Casimir bounds for Cu₁₂ as a truncated tetrahedron

All 12 sites are Cu²⁺ (s = 1/2). H = Σ J Sᵢ·Sⱼ over 18 bonds (model values, cm⁻¹):
J = 100 on the path 1–2–…–12, 1–11, 1–12, 2–4, 3–9, 5–7, 6–12, 8–10
Bound E₀, the lowest of its 4096 energies, by splitting H into solvable pieces.

Bounds are rounded outwards (lower ones down, upper ones up). Gaps, the slack and its shares come from the printed numbers.

If H is a sum of pieces, E₀ is at least the sum of their lowest eigenvalues. S(A) sums the spins on the sites A, so S(A)² = Σ s(s+1) + 2Σ Sᵢ·Sⱼ. Two such spins of sizes a and b, coupled to c (written a ⊗ b → c), have S(A)·S(B) = [c(c+1) − a(a+1) − b(b+1)]/2. Images are under the 24 symmetries generated by (1 2)(3 11)(4 12)(5 6)(9 10), (3 4)(5 9)(6 10)(7 8)(11 12) and (1 9 5)(2 3 4)(6 11 8)(7 12 10).

Minimizing each bond, E₀ ≥ −18×100×(1/2)×(1/2 + 1) = −1350. That would need S₁·S(2,11,12) = −3×0.75 = −2.25, below its minimum −1.25.

A star is a site with some of its neighbours. A linear program shares the couplings among stars:
  50 S₁·S(2,11,12) ≥ −50×(1/2)×(3/2 + 1) = −62.5 [12 images]
Pairs in several pieces get their full J: 2×50 = 100 on 1–2, 1–11 (and pairs equivalent by symmetry). So E₀ ≥ −12×62.5 = −750. Triangles such as S(1,11,12)² gain nothing.

S(A)², S(B)² and S(A)·S(B) commute, so mixed pieces are solvable too, bonded or not:
  −(50/13) S(1,2)·S(3,4,11,12) + (50/13) S(1,2)² is least at 1 ⊗ 2 → 3: −(50/13)×2 + (50/13)×2 = 0 [6 images]
  (600/13) S₁·S(2,11,12) + (100/13) S(2,11,12)² is least at 1/2 ⊗ 3/2 → 1: (600/13)×(−5/4) + (100/13)×(15/4) = −375/13 [12 images]
  −(150/13) S₁·S₃ ≥ −(150/13)×(1/2)×(1/2) = −75/26 [24 images]
Pairs in several pieces get their full J: 2×600/13 + 100/13 = 100 on 1–2; 200/13 − 50/13 − 150/13 = 0 on 1–3; 2×600/13 + 200/13 − 2×50/13 = 100 on 1–11 (and pairs equivalent by symmetry). Subtract the squares' s(s+1) terms, (4200/13)×(3/4) = 3150/13. So E₀ ≥ −12×375/13 − 24×75/26 − 3150/13 = −8550/13.

Any state's mean energy bounds E₀ from above. A collinear state with 2, 3, 5, 6, 8, 11 down frustrates 1–12, 2–3, 5–6, 9–10 and gives −14×25 + 4×25 = −250. In a coupled state Sᵢ acts as gᵢS(A) (projection theorem), with g = 1 at first. Joining A to B adds the energy K times the product S(A)·S(B), where K = Σ J gᵢgⱼ over the bonds between them:
  Align S(1,4) to 1: g = 1/2.
  Align S(7,10) to 1: g = 1/2.
  S₃ with S₉, 1/2 ⊗ 1/2 → 0: product (0 − 0.75 − 0.75)/2 = −0.75, K = 100, energy −75.
  S(7,10) with S₈, 1 ⊗ 1/2 → 1/2: product (0.75 − 2 − 0.75)/2 = −1, K = 2×100×(1/2) = 100, energy −100; g scales by (2 − 1)/0.75 = 4/3 and −1/3.
  S(7,8,10) with S₁₂, 1/2 ⊗ 1/2 → 1: product (2 − 0.75 − 0.75)/2 = 0.25, K = 0, energy 0; g scales by 1/2 and 1/2.
  S(1,4) with S₂, 1 ⊗ 1/2 → 1/2: product (0.75 − 2 − 0.75)/2 = −1, K = 2×100×(1/2) = 100, energy −100; g scales by (2 − 1)/0.75 = 4/3 and −1/3.
  S(1,2,4) with S₆, 1/2 ⊗ 1/2 → 1: product (2 − 0.75 − 0.75)/2 = 0.25, K = 0, energy 0; g scales by 1/2 and 1/2.
  S(7,8,10,12) with S₁₁, 1 ⊗ 1/2 → 1/2: product (0.75 − 2 − 0.75)/2 = −1, K = 100×(1/3) + 100×(1/2) = 250/3, energy −250/3; g scales by (2 − 1)/0.75 = 4/3 and −1/3.
  S(1,2,4,6) with S₅, 1 ⊗ 1/2 → 1/2: product (0.75 − 2 − 0.75)/2 = −1, K = 100×(1/3) + 100×(1/2) = 250/3, energy −250/3; g scales by (2 − 1)/0.75 = 4/3 and −1/3.
  S(1,2,4,5,6) with S(7,8,10,11,12), 1/2 ⊗ 1/2 → 0: product (0 − 0.75 − 0.75)/2 = −0.75, K = 2×100×(−1/3)×(4/9) + 2×100×(4/9)×(2/3) + 100×(2/3)×(2/3) = 2000/27, energy −500/9.
So E₀ ≤ −75 − 2×100 − 2×250/3 − 500/9 = −4475/9, with S = 0.

method | certified E₀ | relative gap to −570.09
18 bonds | ≥ −1350.00 | 137%
+ 48 stars | ≥ −750.00 | 32%
+ 4 triangles | ≥ −750.00 | 32%
42 pieces as above | ≥ −657.70 | 15%
SDP, ⟨O†O⟩ ≥ 0 for O linear in the spins (5 moments, <0.1 s) | ≥ −900.01 | 58%
SDP, O quadratic (82 moments, 0.2 s) | ≥ −575.10 | 0.88%
collinear | ≤ −250.00 | 56%
coupled | ≤ −497.22 | 13%
diagonalization (blocks ≤ 297, <0.1 s) | −570.10 to −570.09 | 0

Uncertified ⟨Sᵢ·Sⱼ⟩, averaged over images, in the ground state (coupled state in brackets): −0.585 (−0.458) on 1–2, −0.182 (−0.185) on 1–11. The last split's slack, −570.09 + 657.7 = 87.61, divides among its pieces by how far their means in that state (from unrounded correlations) exceed their minima:
piece | mean | minimum | share with images
−(150/13) S₁·S₃ | −1.28 | −75/26 | 44%
(600/13) S₁·S(2,11,12) + (100/13) S(2,11,12)² | −25.93 | −375/13 | 40%
−(50/13) S(1,2)·S(3,4,11,12) + (50/13) S(1,2)² | 2.36 | 0 | 16%

Diagonalization finds S = 0 for the ground state. It puts other total spins, led by 1, above −501.32, so at least 68.77 cm⁻¹ higher.